Raising a lower bound with cutting planes, one fixed square at a time: 5 electrons in 5 orbitals of the thioformyl radical with its S–C–H angle at 145°

The thioformyl radical (CHS, SMILES [CH]=S), with its S–C–H angle set to 145°. It lies in the xy plane. Bond lengths in Å: C–S 1.56. We keep 5 electrons in 5 localized ROHF/def2-SVP orbitals of the doublet, and freeze the other 18. Filled in the mean field: 1 = σ(C–S), 2 = πz(C–S). Half filled: 3 = π*(C–S). Empty: 4 = πz*(C–S), 5 = σ*(C–S).

Let a_p and b_p remove an up and a down electron from orbital p, and E_pq = a_p†a_q + b_p†b_q. Then H = Σ h_pq E_pq + ½ Σ (pq|rs) (E_pq E_rs − δ_qr E_ps) is defined by these rounded integrals, with h_pq = h_qp and (pq|rs) = (qp|rs) = (rs|pq). Any others are set to zero. That can drop small repulsion integrals, apart from their mean field, which we add to h. With that and the rounding, this H is only a model of the active space. Energies are in millihartree.
h11 = −2936, h22 = −2065, h33 = −1903, h44 = −1901, h55 = −1733, h13 = 23, h15 = −133, h24 = −138, h35 = −25
(11|11) = 703, (11|22) = 463, (11|33) = 440, (11|44) = 471, (11|55) = 576, (22|22) = 417, (22|33) = 352, (22|44) = 404, (22|55) = 428, (33|33) = 471, (33|44) = 419, (33|55) = 414, (44|44) = 470, (44|55) = 447, (55|55) = 533
(12|12) = 57, (13|13) = 26, (14|14) = 26, (15|15) = 117, (23|23) = 11, (24|24) = 113, (25|25) = 26, (34|34) = 24, (35|35) = 26, (45|45) = 32
(11|13) = −22, (11|15) = 63, (11|24) = 49, (11|35) = 10, (22|13) = −11, (22|24) = −10, (22|35) = 10, (33|13) = 23, (33|15) = 68, (33|24) = 73, (44|13) = 3, (44|15) = 64, (44|24) = 68, (44|35) = −3, (55|13) = −18, (55|15) = 43, (55|24) = 23, (55|35) = 5
(12|14) = 19, (12|23) = 2, (12|25) = −8, (12|34) = 11, (12|45) = 37, (13|15) = 12, (13|24) = 14, (13|35) = 12, (14|23) = 6, (14|25) = 19, (14|34) = 10, (14|45) = 18, (15|24) = 86, (15|35) = −16, (23|25) = 4, (23|34) = 9, (24|35) = −15, (34|45) = 7

E₀ is the lowest energy of this finite-basis H for 5 electrons with total spin 1/2. ⟨H⟩ is linear in the moments γ_pq = ⟨E_pq⟩ and Γ(pq|rs) = ⟨E_pq E_rs⟩ − δ_qr γ_ps, the spin-free one- and two-electron reduced density matrices (RDMs). As H is real, we can take the state to be real, with γ_pq = γ_qp and Γ(pq|rs) = Γ(rs|pq) = Γ(qp|sr). Minimizing ⟨H⟩ over all values of the moments that meet a chosen set of necessary conditions is a semidefinite program, and gives a lower bound (the variational 2-RDM method, or bootstrap).

Our operators are the excitations E_pq, the triplet excitations M_pq = √6 b_p†a_q, the singlet pairs S_pq = b_q a_p + b_p a_q, the triplet pairs T_pq = √6 a_q a_p, the hole pairs S† and T†, and c_p = √2 a_p and c†. The square roots only clear fractions. Averaging a state over all directions of its spin leaves γ and Γ unchanged, so we always do so, for trial states too. Then γ and Γ determine the averages of our operators' products, through ⟨a_p†a_q⟩ = γ_pq/2, ⟨a_p†b_r†b_s a_q⟩ = [2Γ(pq|rs) + Γ(ps|rq)]/6 and ⟨a_p†a_r†a_s a_q⟩ = [Γ(pq|rs) − Γ(ps|rq)]/6, and the same with a and b exchanged.

The N-representability conditions that we impose are:
- Sum rules, two for the number of electrons and one for the total spin: Σ γ_pp = 5, Σ_r Γ(pq|rr) = 4γ_pq and Σ Γ(pq|qp) = −4.
- The square O†O has ⟨O†O⟩ ≥ 0 for every real combination O of the operators in a chosen basis, so that their moment matrix ⟨A†B⟩ is positive semidefinite. It has a block for each type of operator, and the constant 1 counts as type E. Complete blocks give the P (S, T), Q (S†, T†) and G (E, M) conditions.

For a cubic operator O, the three-body terms cancel in the anticommutator {O†, O} = O†O + OO†, which we take as its square. So ⟨{O†, O}⟩ ≥ 0 is one more condition on the same moments (Erdahl). Cubic operators in the basis get blocks of their own, with entries ⟨{A†, B}⟩. The blocks Ec and Ma hold the products E_pq c_r (spin 1/2) and M_pq a_r (spin 3/2), and if complete they give the T2 condition. Sc and Ta hold S_pq c_r (spin 1/2) and T_pq a_r (spin 3/2), and give T1. Not all are independent, as S_pq c_r + S_qr c_p + S_rp c_q = 0.

This H is small enough to diagonalize, so we do that first. To make a trial state, we take the main kets of the exact lowest state, and optimize and round their amplitudes. This trial state, which we don't normalize, gives an upper bound. In its kets, pq creates the singlet pair a_p†b_q† + a_q†b_p†, pp creates a_p†b_p†, and a lone p creates a_p†.
ψ = 500|11 22 3⟩ − 90|11 44 3⟩ − 29|11 23 4⟩ − 25|22 55 3⟩ − 16|15 24 3⟩ + 12|12 45 3⟩ + 10|11 24 3⟩ − 9|11 55 3⟩ + 8|22 35 1⟩ + 7|11 24 5⟩ + 7|44 55 3⟩ + 6|22 44 1⟩ − 6|22 44 3⟩ − 5|12 33 4⟩ + 5|15 44 3⟩ − 5|22 55 1⟩ + 3|22 33 1⟩ + 3|22 33 5⟩ − 2|11 44 5⟩ + 2|13 44 5⟩ + 2|23 55 4⟩ + 2|24 33 1⟩ − |15 34 2⟩
Its energy is U ≈ −7543.579, and its correlation energy, counted from its first ket, is 44. The orbitals hold 1.98, 1.92, 1.00, 0.08 and 0.02 electrons. By the gap we mean U minus the lower bound, and by a gain or loss a rise or fall of the lower bound. We also use E₀ to judge our progress and decide when to stop.

We start with every linear and quadratic operator in the basis. The bound is then −7548.12.

Instead of enlarging the basis, we now add cutting planes: single conditions ⟨{O†, O}⟩ ≥ 0, in which O has up to 5 terms with fixed coefficients. The most violated cut on a few operators is the lowest eigenvector of their moment matrix at the minimizer. We also try 1 − θ times that matrix plus θ times the trial state's, which favours an O that nearly annihilates ψ. The eigenvectors are scaled and rounded to integers.

If the square averages to −v at the minimizer and to s in ψ, then moving the minimizer a fraction v/(v + s) of the way to ψ satisfies the cut. So its gain has the ceiling gap × v/(v + s). At each step we search the cubic operators for small sets that give a violated cut, and shortlist up to ten by cheap estimates that use ψ. We make their cuts for θ = 0, 0.5, 0.8 and 0.95, and discard any that the minimizer satisfies. We try the rest by solving again, and keep the best. Those that we show or work through are picked afterwards: the winner, and a random sample that favours cuts from the same set. Choices are made before rounding, and ties or very near ties are broken arbitrarily. Gains, losses and computed bounds follow from the rounded gaps, so a very small gain or loss shows as zero. Moments, matrix entries, weights and other diagnostics are each rounded from unrounded values, so they can disagree in the last digits, or show as zero when small. Numbers are computed in floating point unless they are called proved. Proved bounds are rounded outwards, and the windows between them come from the printed numbers, as do percentages. By the minimizer we mean the optimal moments, taken near their analytic centre if they aren't unique.

The dual solution is a certificate: it writes ⟨H⟩ as the bound plus nonnegative terms, such as weighted squares. A term's slack is its value in ψ, so the slacks add up to the gap and show where the bound, or ψ, falls short. In a tight certificate, an operator's square can therefore have a large weight only if the operator nearly annihilates ψ. A certificate's split into squares isn't unique, so squares that we quote in different places can come from different splits.

Step 1. The gap is 4.54. We try 25 cuts, and show 9.
The minimizer has Γ(23|34) = −0.22 (−0.14 in ψ; coefficient 18 in ⟨H⟩, counting every term with this moment) and Γ(34|43) = −0.070 (−0.044 in ψ; coefficient 24 in ⟨H⟩). For A = S34c2, B = S23c4, C = S22c3 and D = S44c3,
⟨{A†, A}⟩ = 4 − 2γ22 − 2γ33 − 2γ44 + Γ(22|33) + Γ(22|44) + 2Γ(33|44) + 2Γ(34|43) = −0.028
⟨{A†, B}⟩ = −2 + γ22 + γ33 + γ44 − Γ(22|33) − Γ(23|32) + Γ(24|42) − Γ(33|44) − Γ(34|43) = −0.0034, ⟨{B†, B}⟩ = 4 − 2γ22 − 2γ33 − 2γ44 + 2Γ(22|33) + Γ(22|44) + 2Γ(23|32) + Γ(33|44) = 0.074
⟨{A†, C}⟩ = 2γ24 − 2Γ(22|24) − 2Γ(23|34) − 2Γ(24|33) = 0.24, ⟨{B†, C}⟩ = 2γ24 − 2Γ(22|24) + 2Γ(23|34) = −0.49, ⟨{C†, C}⟩ = 8 − 8γ22 − 4γ33 + 4Γ(22|22) + 4Γ(22|33) = 3.91
⟨{A†, D}⟩ = 2γ24 + 2Γ(23|34) − 2Γ(24|44) = −0.24, ⟨{B†, D}⟩ = 2γ24 − 2Γ(23|34) − 2Γ(24|33) − 2Γ(24|44) = 0.49, ⟨{C†, D}⟩ = 4Γ(24|24) = −1.42, ⟨{D†, D}⟩ = 8 − 4γ33 − 8γ44 + 4Γ(33|44) + 4Γ(44|44) = 3.90
In ψ, these entries are 0.012; −0.0046, 0.0463; 0.084, −0.309, 3.92; −0.0843, 0.309, −1.37, 3.92.
θ | O | ⟨{O†, O}⟩ | in ψ | ceiling | gain
0 | 8A − 5B − C + D | −6.5 | 4.0 | 2.81 | 0.43
0.5 | 11A − 7B − C + D | −13 | 2.7 | 3.8 | 0.62
0.8 | 13A − 9B − C + D | −17 | 1.9 | 4.1 | 0.61
0.95 | 14A − 11B − C + D | −20 | 1.6 | 4.2 | 0.53
0.95 | 7 E34c2 − 6 E32c4 + E32c2 − E34c4 | −3.9 | 0.47 | 4.1 | 0.26
0.8 | 2 M54a5 − M11a4 | −0.060 | 0.016 | 3.6 | 0.41
0.95 | 19 S34c2 − 4 S23c4 − S22c3 | −18 | 4.0 | 3.7 | 0.20
0.5 | 17 S34c2 − S22c3 | −12 | 4.5 | 3.3 | 0.18
0.95 | 28 S34c2 + S44c3 | −32 | 8.6 | 3.6 | 0.16
We keep the square of 11 S34c2 − 7 S23c4 − S22c3 + S44c3. To see why S23c4 and S22c3 go together, note that S23c4|11 23 4⟩ = S22c3|11 22 3⟩ and S23c4|11 24 3⟩ = −0.5 S22c3|11 22 3⟩. In ψ, |11 23 4⟩, |11 24 3⟩ and |11 22 3⟩ have amplitudes −29, 10 and 500, so they cancel in S23c4 + 0.068 S22c3. Its square averages to 0.022 in ψ, against 0.046 for S23c4 alone.

Step 2. The gap is 3.92. We try 18 cuts, and show 6.
Terms with most slack, taking at most one from each block: the square of M55 − 0.86 M15 + 0.74 M11 + 0.37 M44 + … with weight 41 has 0.6; the square of E15 + 0.62 E24 − 0.43 E55 + 1.28 + … with weight 250 has 0.6; the square of T15† + 0.47 T24† + 0.24 T13† + … with weight 54 has 0.27.
The minimizer has γ22 = 1.911 (1.919 in ψ) and Γ(12|21) = −1.886 (−1.900 in ψ; coefficient 57 in ⟨H⟩). For A = M21a5 and B = M54a5,
⟨{A†, A}⟩ = 3γ22 − 2Γ(11|22) + Γ(11|55) − Γ(12|21) − Γ(15|51) − 2Γ(22|55) − Γ(25|52) = 0.000
⟨{A†, B}⟩ = −Γ(12|54) − 2Γ(14|52) = 0.009, ⟨{B†, B}⟩ = 3γ55 − Γ(44|55) − 2Γ(45|54) − 3Γ(55|55) = −0.002
In ψ, these entries are 0.0047; 0.0048, 0.0141.
θ | O | ⟨{O†, O}⟩ | in ψ | ceiling | gain
0 | A − B | −0.020 | 0.0092 | 2.68 | 0.21
0.8 | 2A − B | −0.038 | 0.014 | 2.86 | 0.09
0.5 | 2 M41a5 − M11a2 | −0.053 | 0.015 | 3.1 | 0.15
0 | 2 M54a5 − M11a4 | −0.048 | 0.016 | 2.94 | 0.36
0 | 20 M41a5 − 8 M52a5 − M34a5 | −6.1 | 2.5 | 2.78 | 0.20
0.5 | 13 S23c4 + S22c3 − S44c3 | −3.9 | 2.3 | 2.47 | 0.01
We keep the square of 2 M54a5 − M11a4.

Step 3. The gap is 3.56. We try 23 cuts, and show 8.
The minimizer has Γ(13|35) = −0.044 (−0.015 in ψ; coefficient 24 in ⟨H⟩) and Γ(35|53) = −0.011 (−0.007 in ψ; coefficient 26 in ⟨H⟩). For A = S35c1, B = S13c5, C = S11c3 and D = S55c3,
⟨{A†, A}⟩ = 4 − 2γ11 − 2γ33 − 2γ55 + Γ(11|33) + Γ(11|55) + 2Γ(33|55) + 2Γ(35|53) = 0.0049
⟨{A†, B}⟩ = −2 + γ11 + γ33 + γ55 − Γ(11|33) − Γ(13|31) + Γ(15|51) − Γ(33|55) − Γ(35|53) = 0.01155, ⟨{B†, B}⟩ = 4 − 2γ11 − 2γ33 − 2γ55 + 2Γ(11|33) + Γ(11|55) + 2Γ(13|31) + Γ(33|55) = 0.002
⟨{A†, C}⟩ = 2γ15 − 2Γ(11|15) − 2Γ(13|35) − 2Γ(15|33) = 0.145, ⟨{B†, C}⟩ = 2γ15 − 2Γ(11|15) + 2Γ(13|35) = −0.083, ⟨{C†, C}⟩ = 8 − 8γ11 − 4γ33 + 4Γ(11|11) + 4Γ(11|33) = 3.96
⟨{A†, D}⟩ = 2γ15 + 2Γ(13|35) − 2Γ(15|55) = −0.144, ⟨{B†, D}⟩ = 2γ15 − 2Γ(13|35) − 2Γ(15|33) − 2Γ(15|55) = 0.083, ⟨{C†, D}⟩ = 4Γ(15|15) = −0.47, ⟨{D†, D}⟩ = 8 − 4γ33 − 8γ55 + 4Γ(33|55) + 4Γ(55|55) = 3.96
In ψ, these entries are 0.0124; 0.0039, 0.010; 0.082, −0.027, 3.96; −0.08, 0.027, −0.40, 3.96.
θ | O | ⟨{O†, O}⟩ | in ψ | ceiling | gain
0 | 16A − 14B − C + D | −8.6 | 5.4 | 2.19 | 0.14
0.5 | 21A − 19B − C + D | −16 | 5.8 | 2.61 | 0.14
0.8 | 26A − 24B − C + D | −24 | 7.0 | 2.76 | 0.13
0.95 | 30A − 29B − C + D | −32 | 8.7 | 2.80 | 0.12
0.5 | 6 M21a5 − 5 M11a2 − M21a3 − M51a4 | −0.62 | 0.26 | 2.51 | 0.12
0.8 | 6 M21a5 − 4 M11a2 − M51a4 | −0.37 | 0.20 | 2.31 | 0.07
0 | 23 M21a5 − 9 M11a4 + M41a3 | −5.6 | 2.3 | 2.52 | 0.10
0 | 4 S13c5 + 3 S24c1 + 3 S24c5 − 3 S35c1 − 2 S22c5 | −0.83 | 0.30 | 2.61 | 0.11
We keep the square of 21 S35c1 − 19 S13c5 − S11c3 + S55c3. Since S13c5 takes an electron from the nearly empty σ*(C–S), and its adjoint puts an electron into the nearly full σ(C–S), both nearly annihilate ψ, and its square averages to only 0.010 there.

Step 4. The gap is 3.42. We try 21 cuts, and show 8.
Slack in each block or other part of the certificate, leaving out any that rounds to zero: E 1.47, M 0.71, S 0.21, S† 0.25, T† 0.32, cuts 0.46.
The minimizer has Γ(12|21) = −1.893 (−1.900 in ψ; coefficient 57 in ⟨H⟩) and Γ(12|54) = −0.0073 (−0.0043 in ψ; coefficient 74 in ⟨H⟩). For A = M21a5, B = M11a4 and C = M41a3,
⟨{A†, A}⟩ = 3γ22 − 2Γ(11|22) + Γ(11|55) − Γ(12|21) − Γ(15|51) − 2Γ(22|55) − Γ(25|52) = −0.00141
⟨{A†, B}⟩ = −2Γ(12|54) − Γ(14|52) = 0.01527, ⟨{B†, B}⟩ = 3γ11 − 3Γ(11|11) − Γ(11|44) − 2Γ(14|41) = 0.0339
⟨{A†, C}⟩ = −2Γ(24|35) − Γ(25|34) = −0.0745, ⟨{B†, C}⟩ = −3Γ(14|34) = 0.0823, ⟨{C†, C}⟩ = 3γ44 + Γ(11|33) − 2Γ(11|44) − Γ(13|31) − Γ(14|41) − 2Γ(33|44) − Γ(34|43) = 2.875
In ψ, these entries are 0.0047; 0.0089, 0.038; −0.0396, 0.034, 2.88.
θ | O | ⟨{O†, O}⟩ | in ψ | ceiling | gain
0 | 19A − 8B + C | −4.3 | 2.3 | 2.23 | 0.10
0.5 | 26A − 9B + C | −7.8 | 2.3 | 2.64 | 0.11
0.8 | 35A − 10B + C | −13 | 2.8 | 2.81 | 0.10
0.95 | 40A − 11B + C | −16 | 3.3 | 2.84 | 0.09
0.95 | 33 M11a2 − 30 M21a5 + 5 M51a4 − M14a5 | −19 | 5.5 | 2.65 | 0.13
0.5 | 27 M21a5 − 9 M11a4 − 2 M21a3 + M41a3 | −10 | 2.6 | 2.71 | 0.16
0.8 | 13 S34c2 − 12 S23c4 + 6 S14c2 − S22c3 + S44c3 | −7.5 | 1.8 | 2.76 | 0.21
0.95 | 10 S33c2 + 2 S34c1 + S35c2 | −1.2 | 0.23 | 2.87 | 0.03
We keep the square of 13 S34c2 − 12 S23c4 + 6 S14c2 − S22c3 + S44c3. Since S14c2 takes an electron from the nearly empty πz*(C–S), and its adjoint puts an electron into the nearly full σ(C–S), both nearly annihilate ψ, and its square averages to only 0.010 there.

Step 5. The gap is 3.21. We try 25 cuts, and show 7.
The minimizer has Γ(12|21) = −1.891 (−1.900 in ψ; coefficient 57 in ⟨H⟩). For A = M11a2, B = M21a5 and C = M51a4,
⟨{A†, A}⟩ = 3γ11 − 3Γ(11|11) − Γ(11|22) − 2Γ(12|21) = 0.0005
⟨{A†, B}⟩ = −3Γ(12|52) = 0.00263, ⟨{B†, B}⟩ = 3γ22 − 2Γ(11|22) + Γ(11|55) − Γ(12|21) − Γ(15|51) − 2Γ(22|55) − Γ(25|52) = −0.0025
⟨{A†, C}⟩ = −Γ(12|45) − 2Γ(15|42) = −0.040, ⟨{B†, C}⟩ = −3Γ(25|45) = 0.006, ⟨{C†, C}⟩ = 3γ55 + Γ(11|44) − 2Γ(11|55) − Γ(14|41) − Γ(15|51) − 2Γ(44|55) − Γ(45|54) = 0.245
In ψ, these entries are 0.0137; 0.00123, 0.0047; −0.0373, 0.0051, 0.229.
θ | O | ⟨{O†, O}⟩ | in ψ | ceiling | gain
0 | 5A − 3B + C | −0.28 | 0.17 | 2.00 | 0.07
0.5 | 5A − 5B + C | −0.40 | 0.20 | 2.14 | 0.06
0.8 | 6B − 4A − C | −0.36 | 0.20 | 2.06 | 0.05
0.95 | 7B − 4A − C | −0.42 | 0.24 | 2.04 | 0.04
0 | 3 M21a5 − M11a4 | −0.077 | 0.027 | 2.38 | 0.06
0.5 | 4 S55c1 − 3 S11c5 − 3 S24c5 + 2 S35c1 + S22c5 | −0.42 | 0.11 | 2.54 | 0.21
0.95 | 5 S55c1 − 4 S11c5 − 2 S24c5 + S22c5 | −0.27 | 0.12 | 2.22 | 0.10
We keep the square of 4 S55c1 − 3 S11c5 − 3 S24c5 + 2 S35c1 + S22c5.

Step 6. The gap is 3.00. We try 20 cuts, and show 7.
The minimizer has γ44 = 0.088 (0.081 in ψ) and γ55 = 0.0182 (0.0157 in ψ). For A = T14a5, B = T13a4 and C = T23a5,
⟨{A†, A}⟩ = 6 − 3γ11 − 3γ44 − 3γ55 + Γ(11|44) + Γ(11|55) − Γ(14|41) − Γ(15|51) + Γ(44|55) − Γ(45|54) = −0.00125
⟨{A†, B}⟩ = 3γ35 − Γ(11|35) + Γ(13|51) + Γ(34|45) − Γ(35|44) = −0.0157, ⟨{B†, B}⟩ = 6 − 3γ11 − 3γ33 − 3γ44 + Γ(11|33) + Γ(11|44) − Γ(13|31) − Γ(14|41) + Γ(33|44) − Γ(34|43) = 0.166
⟨{A†, C}⟩ = Γ(12|43) − Γ(13|42) = −0.005, ⟨{B†, C}⟩ = Γ(12|45) − Γ(15|42) = −0.078, ⟨{C†, C}⟩ = 6 − 3γ22 − 3γ33 − 3γ55 + Γ(22|33) + Γ(22|55) − Γ(23|32) − Γ(25|52) + Γ(33|55) − Γ(35|53) = 0.10
In ψ, these entries are 0.00214; −0.00225, 0.136; −0.0065, −0.0715, 0.118.
θ | O | ⟨{O†, O}⟩ | in ψ | ceiling | gain
0 | 5A + B + C | −0.13 | 0.077 | 1.88 | 0.02
0.5 | 6A + B + C | −0.18 | 0.083 | 2.05 | 0.02
0.8 | 8A + B + C | −0.30 | 0.11 | 2.20 | 0.03
0.95 | 11A + B + C | −0.50 | 0.18 | 2.21 | 0.03
0.95 | 4 M21a5 − M11a4 | −0.074 | 0.042 | 1.91 | 0.02
0.5 | 27 M21a5 − 9 M11a4 + M41a3 | −6.6 | 2.3 | 2.22 | 0.07
0.8 | 10 T12a5 − 5 T14a5 − T13a4 | −0.37 | 0.20 | 1.95 | 0.02
We keep the square of 27 M21a5 − 9 M11a4 + M41a3.

Step 7. The gap is 2.933. We try 20 cuts, and show 6.
The minimizer has Γ(23|32) = −0.918 (−0.946 in ψ; coefficient 11 in ⟨H⟩) and Γ(12|21) = −1.892 (−1.900 in ψ; coefficient 57 in ⟨H⟩). For A = M22a3 and B = M11a3,
⟨{A†, A}⟩ = 3γ22 − 3Γ(22|22) − Γ(22|33) − 2Γ(23|32) = −0.020
⟨{A†, B}⟩ = −Γ(11|22) − 2Γ(12|21) = −0.0196, ⟨{B†, B}⟩ = 3γ11 − 3Γ(11|11) − Γ(11|33) − 2Γ(13|31) = 0.023
In ψ, these entries are 0.0292; −0.0158, 0.030.
θ | O | ⟨{O†, O}⟩ | in ψ | ceiling | gain
0 | 2A + B | −0.14 | 0.084 | 1.83 | 0.041
0.8 | B + A | −0.036 | 0.028 | 1.65 | 0.040
0.5 | 14 S33c4 + 7 S33c2 + 5 S35c2 + 3 S34c1 − S12c3 | −4.3 | 1.1 | 2.34 | 0.038
0.8 | 32 S25c1 − 4 S12c5 + 3 S34c1 + 2 S35c2 − S34c5 | −10 | 1.4 | 2.57 | 0.199
0.8 | S34c2 | −0.037 | 0.012 | 2.21 | 0.039
0.8 | 13 T12a5 + T23a5 | −0.67 | 0.31 | 2.01 | 0.051
We keep the square of 32 S25c1 − 4 S12c5 + 3 S34c1 + 2 S35c2 − S34c5.

Step 8. The gap is 2.734. We try 19 cuts, and show 8.
Terms with most slack: the square of E15 + 0.84 E24 − 0.25 E22 + 0.83 + … with weight 186 has 0.5; the square of T15† + 0.46 T24† + 0.25 T13† with weight 33 has 0.17; the square of M54a5 − 0.5 M11a4 with weight 38 has 0.15.
The minimizer has Γ(34|43) = −0.075 (−0.044 in ψ; coefficient 24 in ⟨H⟩) and Γ(23|32) = −0.917 (−0.946 in ψ; coefficient 11 in ⟨H⟩). For A = S24c3 and B = S23c4,
⟨{A†, A}⟩ = 4 − 2γ22 − 2γ33 − 2γ44 + Γ(22|33) + 2Γ(22|44) + 2Γ(24|42) + Γ(33|44) = 0.0465
⟨{A†, B}⟩ = −2 + γ22 + γ33 + γ44 − Γ(22|33) − Γ(22|44) − Γ(23|32) − Γ(24|42) + Γ(34|43) = −0.096, ⟨{B†, B}⟩ = 4 − 2γ22 − 2γ33 − 2γ44 + 2Γ(22|33) + Γ(22|44) + 2Γ(23|32) + Γ(33|44) = 0.098
In ψ, these entries are 0.0492; −0.0418, 0.046.
θ | O | ⟨{O†, O}⟩ | in ψ | ceiling | gain
0 | 3A + 2B | −0.34 | 0.13 | 1.98 | 0.068
0.5 | 4A + 3B | −0.68 | 0.20 | 2.11 | 0.073
0.8 | B + A | −0.048 | 0.012 | 2.19 | 0.073
0.95 | M11a3 + M22a3 | −0.030 | 0.028 | 1.41 | 0.034
0.5 | 19 M21a5 + 18 M54a5 + 5 M52a5 + 4 M12a5 − M51a2 | −3.1 | 2.1 | 1.63 | 0.065
0.95 | 2 M22a3 − M43a4 | −0.093 | 0.062 | 1.64 | 0.031
0 | 2 S34c2 − S24c3 | −0.34 | 0.13 | 1.98 | 0.068
0 | 5 T12a5 + T23a5 | −0.12 | 0.12 | 1.37 | 0.029
We keep the square of 4 S24c3 + 3 S23c4.

Step 9. The gap is 2.661. We try 21 cuts, and show 7.
The minimizer has Γ(12|21) = −1.892 (−1.900 in ψ; coefficient 57 in ⟨H⟩) and γ55 = 0.0181 (0.0157 in ψ). For A = T12a5 and B = T23a5,
⟨{A†, A}⟩ = 6 − 3γ11 − 3γ22 − 3γ55 + Γ(11|22) + Γ(11|55) − Γ(12|21) − Γ(15|51) + Γ(22|55) − Γ(25|52) = −0.0045
⟨{A†, B}⟩ = 3γ13 + Γ(12|23) − Γ(13|22) − Γ(13|55) + Γ(15|53) = −0.010, ⟨{B†, B}⟩ = 6 − 3γ22 − 3γ33 − 3γ55 + Γ(22|33) + Γ(22|55) − Γ(23|32) − Γ(25|52) + Γ(33|55) − Γ(35|53) = 0.114
In ψ, these entries are 0.00166; −0.0036, 0.12.
θ | O | ⟨{O†, O}⟩ | in ψ | ceiling | gain
0 | 8A + B | −0.33 | 0.17 | 1.76 | 0.053
0.5 | 10A + B | −0.54 | 0.21 | 1.92 | 0.063
0.8 | 14A + B | −1.0 | 0.34 | 1.99 | 0.071
0.95 | 16A + B | −1.4 | 0.43 | 2.04 | 0.071
0.8 | 21 M52a5 − 6 M11a4 + 6 M51a4 − M14a5 | −2.3 | 1.6 | 1.57 | 0.061
0.5 | 22 M21a5 + 17 M54a5 + 5 M52a5 + 4 M12a5 − M51a2 | −3.5 | 2.2 | 1.63 | 0.068
0.5 | 30 M21a5 + 11 M54a5 + 3 M12a5 − M51a2 | −3.2 | 3.0 | 1.37 | 0.050
We keep the square of 16 T12a5 + T23a5.

Step 10. The gap is 2.590. We try 24 cuts, and show 8.
The minimizer has γ44 = 0.087 (0.081 in ψ) and Γ(14|41) = −0.085 (−0.080 in ψ; coefficient 26 in ⟨H⟩). For A = S14c5 and B = S14c3,
⟨{A†, A}⟩ = 4 − 2γ11 − 2γ44 − 2γ55 + 2Γ(11|44) + Γ(11|55) + 2Γ(14|41) + Γ(44|55) = −0.00233
⟨{A†, B}⟩ = −2γ35 + Γ(11|35) + Γ(35|44) = 0.0104, ⟨{B†, B}⟩ = 4 − 2γ11 − 2γ33 − 2γ44 + Γ(11|33) + 2Γ(11|44) + 2Γ(14|41) + Γ(33|44) = 0.078
In ψ, these entries are 0.0014; 0.002, 0.077.
θ | O | ⟨{O†, O}⟩ | in ψ | ceiling | gain
0 | 6A − B | −0.13 | 0.10 | 1.46 | 0.039
0.5 | 8A − B | −0.24 | 0.13 | 1.68 | 0.045
0.8 | 12A − B | −0.51 | 0.23 | 1.79 | 0.041
0.95 | 15A − B | −0.76 | 0.33 | 1.81 | 0.038
0.5 | 31 M21a5 + 10 M54a5 + 3 M12a5 − 2 M21a3 − M51a2 | −3.7 | 3.3 | 1.37 | 0.066
0.5 | 40 S14c5 + S13c2 | −5.1 | 3.1 | 1.61 | 0.031
0 | 3 S14c5 − 2 S44c2 − S45c1 | −0.058 | 0.018 | 1.98 | 0.055
0.5 | 4 S33c2 + S34c1 + S35c2 | −0.16 | 0.070 | 1.80 | 0.023
We keep the square of 31 M21a5 + 10 M54a5 + 3 M12a5 − 2 M21a3 − M51a2. Note that M21a5|11 55 3⟩ = −M51a2|11 22 3⟩. These kets have amplitudes −9 and 500 in ψ, so they cancel in M21a5 − 0.018 M51a2. Its square averages to 0.0028 in ψ, against 0.0047 for M21a5 alone.

Step 11. The gap is 2.524. We try 17 cuts, and show 8.
Slack by part: E 1.03, M 0.24, S 0.17, S† 0.19, T† 0.09, cuts 0.80.
The minimizer has Γ(12|34) = −0.005 (−0.001 in ψ; coefficient 22 in ⟨H⟩) and Γ(34|43) = −0.053 (−0.044 in ψ; coefficient 24 in ⟨H⟩). For A = S33c1 and B = S34c2,
⟨{A†, A}⟩ = 8 − 4γ11 − 8γ33 + 4Γ(11|33) + 4Γ(33|33) = 0.00435
⟨{A†, B}⟩ = 2Γ(12|34) = −0.0107, ⟨{B†, B}⟩ = 4 − 2γ22 − 2γ33 − 2γ44 + Γ(22|33) + Γ(22|44) + 2Γ(33|44) + 2Γ(34|43) = −0.001
In ψ, these entries are 0.00224; −0.0014, 0.012.
θ | O | ⟨{O†, O}⟩ | in ψ | ceiling | gain
0 | A + B | −0.018 | 0.011 | 1.57 | 0.039
0.8 | 2A + B | −0.026 | 0.015 | 1.60 | 0.012
0.95 | 4A + B | −0.017 | 0.037 | 0.79 | 0.000
0.5 | 21 M51a5 − 8 M42a5 − 6 M11a3 − 4 M22a3 + M24a5 | −2.4 | 1.3 | 1.64 | 0.085
0 | 23 M51a5 − 8 M42a5 − 5 M11a3 + M24a5 | −2.1 | 1.5 | 1.47 | 0.043
0.5 | 33 M54a5 + 8 M52a5 + 5 M12a5 + M43a5 − M51a2 | −2.7 | 4.0 | 1.02 | 0.029
0.5 | 40 S14c5 − S12c3 | −3.6 | 2.1 | 1.59 | 0.016
0 | 2 S33c1 + 2 S34c2 + S35c1 | −0.10 | 0.054 | 1.64 | 0.064
We keep the square of 21 M51a5 − 8 M42a5 − 6 M11a3 − 4 M22a3 + M24a5. Note that (M42a5)†|11 44 3⟩ = −(M24a5)†|11 22 3⟩. These kets have amplitudes −90 and 500 in ψ, so they cancel in the adjoint of M42a5 − 0.18 M24a5. Its square averages to 0.025 in ψ, against 0.21 for M42a5 alone.

Steps 12 to 22, showing only what we keep:
step | gap | θ | O | ⟨{O†, O}⟩ | in ψ | ceiling | gain
12 | 2.439 | 0.5 | 15 S44c2 + 5 S33c4 − 2 S55c2 + S13c2 | −3.2 | 0.83 | 1.94 | 0.039
13 | 2.400 | 0 | 2 S34c2 + S33c1 + S35c1 | −0.053 | 0.046 | 1.28 | 0.028
14 | 2.372 | 0 | 4 S13c5 + 4 S24c5 + 4 S33c5 + 3 S24c1 − 2 S22c5 | −0.41 | 0.31 | 1.35 | 0.025
15 | 2.347 | 0.8 | 27 S25c1 − 26 S33c2 − 5 S35c2 + 4 S13c4 − S13c2 | −7.8 | 2.9 | 1.71 | 0.029
16 | 2.318 | 0.95 | 4 T13a5 + 4 T23a4 + T24a5 | −0.12 | 0.024 | 1.93 | 0.016
17 | 2.302 | 0.8 | 11 S24c5 − 8 S44c1 + 6 S11c5 − 4 S22c5 − S22c1 | −1.0 | 0.44 | 1.60 | 0.041
18 | 2.261 | 0.95 | 13 S34c2 − 12 S23c4 − S22c3 + S44c3 | −2.8 | 1.5 | 1.47 | 0.057
19 | 2.204 | 0.5 | 34 S22c4 − 5 S13c4 + S55c4 | −16 | 2.8 | 1.88 | 0.026
20 | 2.178 | 0.5 | 40 T14a5 + 21 T12a5 + 5 T23a5 + 2 T13a4 − T12a3 | −4.2 | 3.2 | 1.24 | 0.037
21 | 2.141 | 0.5 | 4 S22c4 − 3 S33c4 + 2 S12c5 − S13c4 | −0.18 | 0.038 | 1.77 | 0.023
22 | 2.118 | 0.5 | 40 M21a5 − 12 M11a4 + 3 M32a5 + M41a3 | −2.2 | 3.1 | 0.88 | 0.041

With 22 cuts, the bound is −7545.656 and the gap is 2.077. We stop here to keep the program small. These are the cuts' weights in the final certificate, and what each is now worth:
step | gain when added | weight now | loss if removed now
1 | 0.62 | 0 | 0.000
2 | 0.36 | 0 | 0.000
3 | 0.14 | 0.028 | 0.347
4 | 0.21 | 0.023 | 0.029
5 | 0.21 | 0.15 | 0.007
6 | 0.07 | 0 | 0.000
7 | 0.199 | 0.053 | 0.310
8 | 0.073 | 0 | 0.000
9 | 0.071 | 0.17 | 0.150
10 | 0.066 | 0.017 | 0.015
11 | 0.085 | 0 | 0.000
12 | 0.039 | 0 | 0.000
13 | 0.028 | 1.0 | 0.041
14 | 0.025 | 0.069 | 0.008
15 | 0.029 | 0.010 | 0.053
16 | 0.016 | 0.86 | 0.081
17 | 0.041 | 0.14 | 0.103
18 | 0.057 | 0.057 | 0.128
19 | 0.026 | 0 | 0.000
20 | 0.037 | 0.016 | 0.028
21 | 0.023 | 0.29 | 0.043
22 | 0.041 | 0.031 | 0.041
Putting the cuts' terms into the basis instead (53 more operators), so that the solver can choose the coefficients, leaves a gap of 1.253.

Completing every cubic block would leave a gap of 0.642.

The sum-of-squares certificate for the conditions that we chose, rounded to rational numbers and verified in exact arithmetic, proves E₀ ≥ −7545.657.

With the trial state, we have proved −7545.657 ≤ E₀ ≤ −7543.579, a window of 2.078, or 4.7% of ψ's correlation energy. Our earlier diagonalization gave E₀ ≈ −7543.689, so the lower bound is off by 1.968 and the upper by 0.110.